Free energy of a sixteen-vertex model on the square lattice

Each edge of the infinite square lattice is empty (0) or carries a bond (1). A vertex has Boltzmann weight 3 with no bond or four bonds; 2 with three bonds; and is otherwise forbidden. Bound κ = lim Z^(1/N), where Z sums these weights on a rectangle of N vertices, with the outgoing edges free. The free energy per vertex is −kT ln κ.

Bounds are rounded outwards (lower ones down, upper ones up), and the gaps between them come from the printed numbers.

Let λₙ and μₙ be the growth factors of Z per row on an open strip and on a cylinder, with rows of n vertices. Building Z column by column instead uses a matrix S that is symmetric, because the weights are mirror symmetric. Rayleigh's principle for S, with half of a strip as trial vector, gives κ^(n−m) ≥ λₙ/λₘ for even m < n, and tr Sⁿ gives κⁿ ≤ μₙ for even n (Calkin–Wilf).

Each growth factor is the top eigenvalue of a transfer matrix T, in which a row stands for the n edges that lead to the next. Rows equivalent under spatial symmetry form one class. Entry (i, j) sums the weights of all rows of class j that can follow one of class i. Rows that are forbidden, or that nothing can follow, are left out.

With no vertices a row is one free edge, so λ₀ = 2.
Strip of 1, on 0, 1: T = [3 2; 2 7], so λ₁ = 5 + 2√2 ≈ 7.8284.
Strip of 2, on 00, 01, 11: T = [9 0 4; 0 10 10; 4 20 29] has the characteristic factor x³ − 48x² + 425x − 650, so λ₂ ≈ 36.984.
Cylinder of 2, joined both ways round, on 00, 01, 11: T = [9 0 4; 0 4 6; 4 12 17] has the characteristic factor x³ − 30x² + 169x + 100, so μ₂ ≈ 22.176.
Strip of 3, on 000, 001, 010, 011, 101, 111: T = [27 0 0 0 0 8; 0 18 0 8 0 20; 0 0 0 24 8 12; 0 8 12 42 20 38; 0 0 8 40 12 50; 8 40 12 76 50 115] maps (14, 38, 36, 96, 105, 255) to (2418, 6552, 6204, 16558, 18138, 43935), so 43935/255 ≤ λ₃ ≤ 18138/105. Numerically, λ₃ ≈ 172.38.
Cylinder of 3, on 000, 001, 011, 111: T = [27 0 0 8; 0 0 8 12; 0 8 36 26; 8 36 78 63] maps (5, 7, 19, 46) to (503, 704, 1936, 4672), so 704/7 ≤ μ₃ ≤ 1936/19. Numerically, μ₃ ≈ 101.62.
Strip of 4, on 0000, 0001, 0010, 0011, 0101, 0110, 0111, 1001, 1011, 1111: T = [81 0 0 0 0 0 0 0 0 16; 0 54 0 0 0 0 16 0 0 40; 0 0 0 36 0 0 24 0 16 24; 0 0 36 106 0 0 24 0 40 76; 0 0 0 0 16 24 84 0 64 60; 0 0 0 0 48 36 72 16 48 52; 0 16 24 24 84 36 166 40 136 154; 0 0 0 0 0 16 80 36 0 100; 0 0 16 40 64 24 136 0 160 190; 16 80 48 152 120 52 308 100 380 461] maps (4, 11, 10, 26, 27, 25, 67, 31, 72, 178) to (3172, 8786, 7968, 21132, 21948, 20228, 53774, 24676, 57980, 143070), so 3172/4 ≤ λ₄ ≤ 21948/27. Numerically, λ₄ ≈ 804.20.
Cylinder of 4, on 0000, 0001, 0011, 0101, 0111, 1111: T = [81 0 0 0 0 16; 0 0 0 0 16 24; 0 0 52 0 48 52; 0 0 0 16 96 36; 0 16 48 48 176 102; 16 96 208 72 408 257] maps (7, 11, 29, 28, 69, 172) to (3319, 5232, 13764, 13264, 32600, 81572), so 32600/69 ≤ μ₄ ≤ 5232/11. Numerically, μ₄ ≈ 473.65.

Each eigenvalue lies between a Rayleigh quotient and the largest ratio (Tv)ᵢ/vᵢ of a positive vector (Collatz–Wielandt), and what follows uses those enclosures unrounded, or the exact values. The table takes the best m, and gives the least gap so far in ln κ over the estimated entropy, Δ ≈ 0.649 per vertex.
n | m | κ ≥ | κ ≤ | gap/Δ | time
1 | 0 | 3.9142 | – | – | <0.01 s
2 | 0 | 4.3002 | 4.7092 | 14% | <0.01 s
3 | 2 | 4.6610 | – | 1.6% | <0.01 s
4 | 2 | 4.6631 | 4.6652 | 0.069% | <0.01 s
5 | 4 | 4.66494 | – | 0.0086% | <0.01 s
6 | 4 | 4.6649496 | 4.6649582 | 0.00028% | <0.01 s
7 | 6 | 4.6649569 | – | 4.3×10⁻⁵% | <0.01 s
8 | 6 | 4.664957002 | 4.664957048 | 1.5×10⁻⁶% | <0.01 s

Parity matters here: λ₂/λ₁ = 4.724 exceeds κ.

Altogether 1.5400786171 ≤ ln κ ≤ 1.5400786270. With all weights raised to the powers 1 ∓ 0.0002, μ₈ gives κ ≤ 4.664126088 and κ ≤ 4.665788166. As ln κ is convex in that power, chords to κ ≥ 4.664957002 bound its slope, the mean log weight per vertex: 0.89067 ≤ ⟨ln w⟩ ≤ 0.89078. So the entropy has 0.64929 ≤ ln κ − ⟨ln w⟩ ≤ 0.64941.